Lehmann's bounds on three ¹A₁′ levels of two electrons on six charges 2/3 (centred pentagon, R = 2.5 bohr)

Two electrons move in the continuum around fixed point charges: X(2), X(3), X(4), X(5) and X(6) go round a regular pentagon, at a distance R from X(1) at its centre, where R = 2.5. In atomic units Ĥ = h₁ + h₂ + 1/r₁₂, with h = −∇²/2 − (2/3)/r_X(1) − (2/3)/r_X(2) − (2/3)/r_X(3) − (2/3)/r_X(4) − (2/3)/r_X(5) − (2/3)/r_X(6). Energies omit the Coulomb energy among the centres, 5·(4/9)/2.5 + 5·(4/9)/2.939 + 5·(4/9)/4.755 ≈ 2.112. The point group is D5h, with X(1) at (0, 0, 0) and X(2) at (2.50, 0, 0) and the others placed by symmetry. In the sector ¹A₁′ (totally symmetric), the levels are E₀ ≤ E₁ ≤ …, with each multiplet counted once. Enclose the lowest few together.

Energy bounds are rounded outwards (lower ones and ρ down, upper ones up), and certified gaps are rounded up. Heights above E₀ and their percentages come from the printed bounds.

The states of h below −0.367 are counted by the eigenvalues above 1 of its Birman–Schwinger kernel. Expanding that in 1224 Sturmians, with a bound on the rest, shows that eigenvalue number 29 is at most 0.983, so there are only 28: 5×a₁′ + 4×e₁′ + 3×a₂″ + 3×e₂′ + 2×e₁″ + e₂″. Gaussian orbitals |i⟩ approximate those, and e₂′ + e₁′ + a₁′ + e₁″ more allow for correlation. Bounds on their residuals prove h ≥ Σ eᵢ|i⟩⟨i| − 0.367(1 − P), where P projects on all 35. These are the main ones used below, with their radius about the centre of charge, their mean inverse distance from each kind of centre (which shows where they sit) and their e:

orbital | √⟨r²⟩ | ⟨1/r_X(1)⟩ | ⟨1/r_X(2)⟩ | e
1a₁′ | 1.92 | 0.79 | 0.41 | −1.5303
1e₁′ | 2.71 | 0.44 | 0.42 | −1.1921
1a₂″ | 2.91 | 0.43 | 0.31 | −0.9311
2a₁′ | 3.21 | 0.60 | 0.35 | −0.9188
3a₁′ | 4.0 | 0.30 | 0.26 | −0.6706
4a₁′ | 6.0 | 0.30 | 0.21 | −0.5180
5a₁′ | 7.2 | 0.19 | 0.17 | −0.4054

Without repulsion a configuration has its bare energy, the sum of its e. A state with an electron outside P is only known to lie above −1.5303 − 0.367 = −1.8973, a ceiling on every bound from these orbitals. Bazley's projection restores part of the repulsion: by Cauchy–Schwarz, 1/r₁₂ is at least the operator that is (Q r₁₂ Q)⁻¹ on a set Q of configurations and 0 elsewhere, so that replacement lowers every level.

Alone in Q, a configuration is lifted by 1/⟨r₁₂⟩, which is less than its true ⟨1/r₁₂⟩, while the others stay at their bare energies. The lowest few are:

sector | configuration | bare | ⟨r₁₂⟩ | bare + 1/⟨r₁₂⟩ | ⟨1/r₁₂⟩
¹A₁′ | (1a₁′)² | −1.5303 − 1.5303 = −3.0606 | 2.480 | −2.66 | 0.526
¹A₁′ | 1a₁′ 2a₁′ | −1.5303 − 0.9188 = −2.4491 | 3.293 | −2.15 | 0.469
¹A₁′ | (1e₁′)² | −1.1921 − 1.1921 = −2.3842 | 3.420 | −2.09 | 0.428
¹A₁′ | 1a₁′ 3a₁′ | −1.5303 − 0.6706 = −2.2009 | 4.197 | −1.96 | 0.291
¹A₁′ | 1a₁′ 4a₁′ | −1.5303 − 0.5180 = −2.0483 | 5.846 | −1.88 | 0.242
¹A₁′ | 1a₁′ 5a₁′ | −1.5303 − 0.4054 = −1.9357 | 6.998 | −1.79 | 0.181
¹A₁′ | (1a₂″)² | −0.9311 − 0.9311 = −1.8622 | 3.770 | −1.60 | 0.348

That projection supplies a ρ ≤ Eₙ. Take the lowest n Ritz functions ψ of K correlated Gaussians, with upper bounds λ and residuals r = (Ĥ − λ)ψ. If their matrix of (Ĥ − x)(Ĥ − ρ) has k negative eigenvalues, then at least k levels lie between x and ρ, so Eₙ₋ₖ > x. That is Lehmann's bound. Even with half its kinetic energy, h is certified to stay above −1.84. So with T the electrons' kinetic energy and any s > 0, Ĥ + c ≥ (T + s)/2 for c = 3.68 + s/2. Dividing the product by Ĥ + c gives a weighted bound, in which (ρ + c)μ takes the place of ‖r‖² when x is near λ, for a certified μ ≥ 2⟨r|(T + s)⁻¹|r⟩. For comparison, "one by one" estimates the gap from applying that to single functions from the top down, each taking as its ρ the better of the result for the level above and Bazley's bound on it.

¹A₁′ has 6·7/2 (a₁′⊗a₁′) + 5·6/2 (e₁′⊗e₁′) + 3·4/2 (a₂″⊗a₂″) + 4·5/2 (e₂′⊗e₂′) + 3·4/2 (e₁″⊗e₁″) + 1·2/2 (e₂″⊗e₂″) = 59 configurations. With Q made from the lowest orbitals:

orbitals | size of Q | E₀ ≥ | E₁ ≥ | E₂ ≥ | E₃ ≥
1 | 1 | −2.6575 | −2.4491 | −2.3842 | −2.2009
3 | 2 | −2.6478 | −2.4491 | −2.2009 | −2.0654
4 | 3 | −2.6458 | −2.4491 | −2.2009 | −2.0651
5 | 5 | −2.6350 | −2.2009 | −2.1223 | −2.0483
9 | 7 | −2.6342 | −2.2009 | −2.1206 | −2.0483
14 | 14 | −2.6321 | −2.1137 | −2.0483 | −2.0131
20 | 24 | −2.6300 | −2.1083 | −2.0144 | −1.9490
28 | 41 | −2.6292 | −2.1059 | −2.0137 | −1.9452
32 | 50 | −2.6273 | −2.1003 | −2.0127 | −1.9449
35 | 59 | −2.6257 | −2.0986 | −2.0116 | −1.9435

Take n = 3, ρ = −1.944, s = 0.5 and c = 3.93. In brackets is each Ritz value's gap to its weighted lower bound, with both rounded outwards:

K | λ₀ | λ₁ | λ₂ | seconds
6 | −2.595 (0.729) | −2.045 (0.786) | −1.971 (0.669) | 0.4
12 | −2.607 (0.049) | −2.066 (0.570) | −1.991 (0.378) | 1.1
24 | −2.6129 (0.0096) | −2.074 (0.098) | −1.999 (0.159) | 3.0
48 | −2.6140 (0.0021) | −2.077 (0.016) | −2.0019 (0.0313) | 11
96 | −2.61424 (0.00029) | −2.0774 (0.0024) | −2.0022 (0.0050) | 48
192 | −2.614276 (0.000034) | −2.07753 (0.00028) | −2.00229 (0.00060) | 200

At K = 192, the certified gaps compare with the estimates from the matrix's diagonal alone:

level | ‖r‖²/(ρ − λ) | unweighted gap | μ(ρ + c)/(ρ − λ) | weighted gap | one by one
E₀ | 0.00985/0.670276 ≈ 0.015 | 0.015 | 1.10×10⁻⁵·1.986/0.670276 ≈ 3.3×10⁻⁵ | 0.000034 | 3.8×10⁻⁵
E₁ | 0.00917/0.13353 ≈ 0.069 | 0.084 | 1.78×10⁻⁵·1.986/0.13353 ≈ 0.00026 | 0.00028 | 0.00046
E₂ | 0.00840/0.05829 ≈ 0.14 | 0.13 | 1.72×10⁻⁵·1.986/0.05829 ≈ 0.00059 | 0.00060 | 0.00059

level | leading configurations (uncertified) | best enclosure | height above E₀
E₀ | (1a₁′)² 90%, 1a₁′ 2a₁′ 5% | [−2.614310, −2.614276] | —
E₁ | 1a₁′ 2a₁′ 51%, (1e₁′)² 26% | [−2.07781, −2.07753] | [0.536466, 0.536780] (±0.029%)
E₂ | (1e₁′)² 45%, 1a₁′ 3a₁′ 20% | [−2.00289, −2.00229] | [0.611386, 0.612020] (±0.052%)